At which order in the interaction does each density-matrix bound fail? H₂GeS, (6e, 6o)

The model geometry is planar C2v, with these bond lengths in Å: Ge–S 2.03; each Ge–H 1.54. Angle: H1–Ge–H2 111°. H is the Coulomb Hamiltonian of 6 electrons in the 6 active orbitals of a ¹A₁ CASSCF/cc-pVDZ solution, with 22 inner orbitals (12 a₁, 1 a₂, 4 b₁, 5 b₂) kept full. The orbitals listed are the canonical Hartree–Fock orbitals of this H. This finite model is defined by its integrals in double precision, and its lower bounds say nothing about the continuum.

Orbitals (C2v labels; main atomic weights):
1 (a₁): σ(Ge–H); H 1s 46%, Ge 4s 31%
2 (b₂): σ(Ge–H); H 1s 60%, Ge 4p 36%
3 (b₁): π(Ge–S); S 3p 71%, Ge 4p 28%
4 (b₁): π*(Ge–S); Ge 4p 68%, S 3p 29%
5 (a₁): σ*(Ge–H); H 1s 49%, Ge 4s 35%
6 (b₂): σ*(Ge–H); Ge 4p 51%, H 1s 38%

The determinant Φ with occupations |222000⟩ lies at −2474.0220 hartree. E is H's lowest singlet eigenvalue, in millihartree (mEh) from there, and −E will be called the correlation energy. Now let F be Φ's Fock operator and H(λ) = F + λ(H − F), with integrals again in double precision. E(λ) is its lowest singlet eigenvalue minus ⟨Φ|H(λ)|Φ⟩. How do the lower bounds on E(λ)/λ² depend on λ?

Energy bounds are rounded outwards (lower ones down, upper ones up). The gaps and percentages that follow come from the printed numbers, and are rounded up where marked ≤.

⟨H⟩ is linear in the one- and two-electron density matrices (the moments), so its minimum under conditions that every state obeys is a lower bound, here certified in interval arithmetic. The minimizing moments are called the optimum. With annihilators a, occupations n = a†a and their total N, ⟨B†B⟩ ≥ 0 for any linear combination B of monomials aa (D), a†a† (Q) or a†a (G). For aaa (T1) or a†aa (T2), the three-electron terms cancel in ⟨B†B + BB†⟩ ≥ 0. The moments are spin-invariant, and obey the sum rules ⟨X(N − 6)⟩ = ⟨XS_z⟩ = 0 for X = 1 or a†a.

The orbital energies are −649, −500, −357, 76, 353, 605 mEh. As λ → 0, E/λ² tends to the MP2 energy. In it, moving electrons i,j → a,b gives −c(x² + y² − xy)/Δ, with the repulsion integrals x = (i,a|j,b) and y = (i,b|j,a), the rise Δ in orbital energies, and c = 1, 2 or 4 orderings of the indices. The largest terms are:
3,3 → 4,4: (3,4|3,4) = 88, so −88²/866 = −8.9
1,2 → 5,6: (1,5|2,6) = 65 and (1,6|2,5) = 58, so −4×(65² + 58² − 65×58)/2107 = −7.3
2,2 → 5,5: (2,5|2,5) = 92, so −92²/1706 = −5.0
1,1 → 5,5: (1,5|1,5) = 77, so −77²/2004 = −3.0
2,2 → 6,6: (2,6|2,6) = 76, so −76²/2210 = −2.6
1,1 → 6,6: (1,6|1,6) = 47, so −47²/2508 = −0.9
1,1 → 4,4: (1,4|1,4) = 22, so −22²/1450 = −0.3
From unrounded integrals, all terms add up to −28.43 (uncertified).

Bounds on E/λ², from above by the numerically exact full-CI state Ψ, with each gap as a share of that correlation energy. Pauli caps each spin orbital at one electron, and – was not solved.
λ | weight of Φ | upper | D+Pauli | DQ | DG | DQG | DQG+T1 | DQG+T1+T2
1/32 | 0.99998 | −28.7844 | −25014 (86801%) | −59.8 (108%) | −30.345 (5.4%) | −29.974 (4.1%) | −28.9087 (0.43%) | –
1/16 | 0.99992 | −29.1527 | −12600 (43121%) | −60.0 (106%) | −30.748 (5.5%) | −30.363 (4.2%) | −29.2753 (0.42%) | –
1/8 | 0.9996 | −29.9198 | −6394 (21270%) | −60.4 (102%) | −31.588 (5.6%) | −31.173 (4.2%) | −30.0394 (0.40%) | −29.9199 (≤ 0.00034%)
1/4 | 0.9984 | −31.5882 | −3293 (10325%) | −61.3 (94%) | −33.420 (5.8%) | −32.934 (4.3%) | −31.7043 (0.37%) | −31.5884 (≤ 0.00064%)
1/2 | 0.9918 | −35.5898 | −1747 (4809%) | −63.5 (78%) | −37.88 (6.4%) | −37.173 (4.4%) | −35.7077 (0.33%) | −35.5906 (0.0022%)
1 | 0.936 | −47.9810 | −984 (1951%) | −70.0 (46%) | −52.28 (9.0%) | −50.34 (4.9%) | −48.1695 (0.39%) | −47.9893 (0.017%)
2 | 0.234 | −116.552 | −630 (441%) | −271.3 (133%) | −136.29 (17%) | −123.46 (5.9%) | −118.69 (1.8%) | −117.151 (0.51%)
−1/2 | 0.9965 | −23.7322 | −1982 (8252%) | −61.4 (159%) | −24.941 (5.1%) | −24.665 (3.9%) | −23.8820 (0.63%) | −23.7326 (0.0017%)
−1 | 0.990 | −20.4063 | −1110 (5339%) | −72.0 (253%) | −21.416 (4.9%) | −21.183 (3.8%) | −20.5731 (0.82%) | −20.4079 (0.0078%)
seconds at λ = 1 | – | – | 0.02 | 0.03 | 0.05 | 0.04 | 0.07 | 0.3

If a gap in E goes as λᵖ, then doubling λ multiplies the gap in E/λ² by 2ᵖ⁻².
conditions | λ | p
D+Pauli | 1/32 to 1/16 | 2 + log₂(12570.8473/24985.2156) = 1.0
DQ | 1/32 to 1/16 | 2 + log₂(30.8473/31.0156) = 2.0
DG | 1/32 to 1/16 | 2 + log₂(1.5953/1.5606) = 2.0
DQG | 1/32 to 1/16 | 2 + log₂(1.2103/1.1896) = 2.0
DQG+T1 | 1/32 to 1/16 | 2 + log₂(0.1226/0.1243) = 2.0
To judge by these couplings: D+Pauli fails already at first order; DQ, DG, DQG and DQG+T1 get the second-order (MP2) term wrong; DQG+T1+T2 is too tight to measure.

An eigenvalue is the least value of a condition's mean square over B with coefficients of norm 1. These are uncertified, like the moments below (– if above −10⁻⁵).
λ | 1/8 | 1/4 | 1/2 | 1 | 2 | −1/2 | −1
G at the DQ optimum | −0.0030 | −0.012 | −0.051 | −0.18 | −1.5 | −0.023 | −0.094
T1 at the DQG optimum | −0.00004 | −0.00018 | −0.0010 | −0.0073 | −0.073 | −0.00020 | −0.00060
T2 at the DQG optimum | −0.00009 | −0.00044 | −0.0024 | −0.015 | −0.11 | −0.00035 | −0.0010

At λ = 1/4, the DQ optimum violates G, for example on orbitals 5, 6 [σ*(Ge–H)]. Take B₁ = a†₆↑a₅↓ and B₂ = a†₅↑a₆↓.
rounded mean of | Ψ | DQ
B₁†B₁ = n₅↓(1−n₆↑) = n₅↓ − n₅↓n₆↑ | 0.0003 | −0.0002
B₂†B₂ = (1−n₅↑)n₆↓ = n₆↓ − n₅↑n₆↓ | 0.0001 | −0.0003
B₁†B₂ = a†₅↓a₆↑a†₅↑a₆↓ = −a†₅↑a†₅↓a₆↓a₆↑ | −0.0002 | −0.0009
The last column's −0.0003 for B₂ is already impossible, and the cross term makes it worse. For B = B₁ + B₂, ⟨B†B⟩ = −0.0002 − 0.0003 − 2×0.0009 = −0.0023, against 0.0000 in Ψ.

At λ = 1/4, the DQG optimum violates T1, for example on orbitals 3 [π(Ge–S)], 4 [π*(Ge–S)] and 6 [σ*(Ge–H)]. Take B₁ = a₆↑a₄↓a₄↑ and B₂ = a₆↑a₃↓a₃↑ (braces are anticommutators).
rounded mean of | Ψ | DQG
{B₁†, B₁} = n₄↑n₄↓n₆↑ + (1−n₄↑)(1−n₄↓)(1−n₆↑) = 1 − n₄↑ − n₄↓ − n₆↑ + n₄↑n₄↓ + n₄↑n₆↑ + n₄↓n₆↑ | 0.99888 | 0.99923
{B₂†, B₂} = n₃↑n₃↓n₆↑ + (1−n₃↑)(1−n₃↓)(1−n₆↑) | 0.00108 | 0.00071
{B₁†, B₂} = [n₆↑ + (1−n₆↑)]a†₄↑a†₄↓a₃↓a₃↑ = a†₄↑a†₄↓a₃↓a₃↑ | −0.02892 | −0.02927
In the last column the cross term's size exceeds the Cauchy–Schwarz limit √(0.99923×0.00071) = 0.02664. For B = B₁ + 28B₂, ⟨B†B + BB†⟩ = 0.99923 + 784×0.00071 − 56×0.02927 = −0.08325, against 0.22608 in Ψ.

At λ = 2, the DQ optimum violates G, for example on orbitals 2 [σ(Ge–H)] and 6 [σ*(Ge–H)]. Take B₁ = a†₆↓a₂↓ and B₂ = a†₂↑a₆↑.
rounded mean of | Ψ | DQ
B₁†B₁ = n₂↓(1−n₆↓) = n₂↓ − n₂↓n₆↓ | 0.731 | −0.108
B₂†B₂ = (1−n₂↑)n₆↑ = n₆↑ − n₂↑n₆↑ | 0.083 | −0.108
B₁†B₂ = a†₂↓a₆↓a†₂↑a₆↑ = a†₂↑a†₂↓a₆↓a₆↑ | −0.138 | −0.683
The last column's −0.108 for B₁ is already impossible, and the cross term makes it worse. For B = B₁ + B₂, ⟨B†B⟩ = −0.108 − 0.108 − 2×0.683 = −1.582, against 0.538 in Ψ.

At λ = 2, the DQG optimum violates T1, for example on orbitals 3 [π(Ge–S)] and 4 [π*(Ge–S)]. For B = a₄↑a₃↓a₃↑, {B†, B} = n₃↑n₃↓n₄↑ + (1−n₃↑)(1−n₃↓)(1−n₄↑) = 1 − n₃↑ − n₃↓ − n₄↑ + n₃↑n₃↓ + n₃↑n₄↑ + n₃↓n₄↑ has the rounded mean 0.000 in Ψ, but −0.039 in that optimum.

At λ = −1, the DG optimum violates Q, for example on orbitals 2 [σ(Ge–H)], 3 [π(Ge–S)] and 4 [π*(Ge–S)]. Take B₁ = a†₂↑a†₂↓ and B₂ = a†₃↑a†₄↓.
rounded mean of | Ψ | DG
B₁†B₁ = (1−n₂↑)(1−n₂↓) = 1 − n₂↑ − n₂↓ + n₂↑n₂↓ | 0.0024 | 0.0025
B₂†B₂ = (1−n₃↑)(1−n₄↓) = 1 − n₃↑ − n₄↓ + n₃↑n₄↓ | 0.0001 | 0.0000
B₁†B₂ = a₂↓a₂↑a†₃↑a†₄↓ = a†₃↑a†₄↓a₂↓a₂↑ | 0.0000 | −0.0017
In the last column B₂ has a mean square of about zero, which by Cauchy–Schwarz leaves no room for such a cross term. For B = B₁ + 2B₂, ⟨B†B⟩ = 0.0025 + 4×0.0000 − 4×0.0017 = −0.0043, against 0.0028 in Ψ.

The DQ gap is 5.1 times the DG gap with repulsion (λ = 1), and 51 times it with attraction (λ = −1).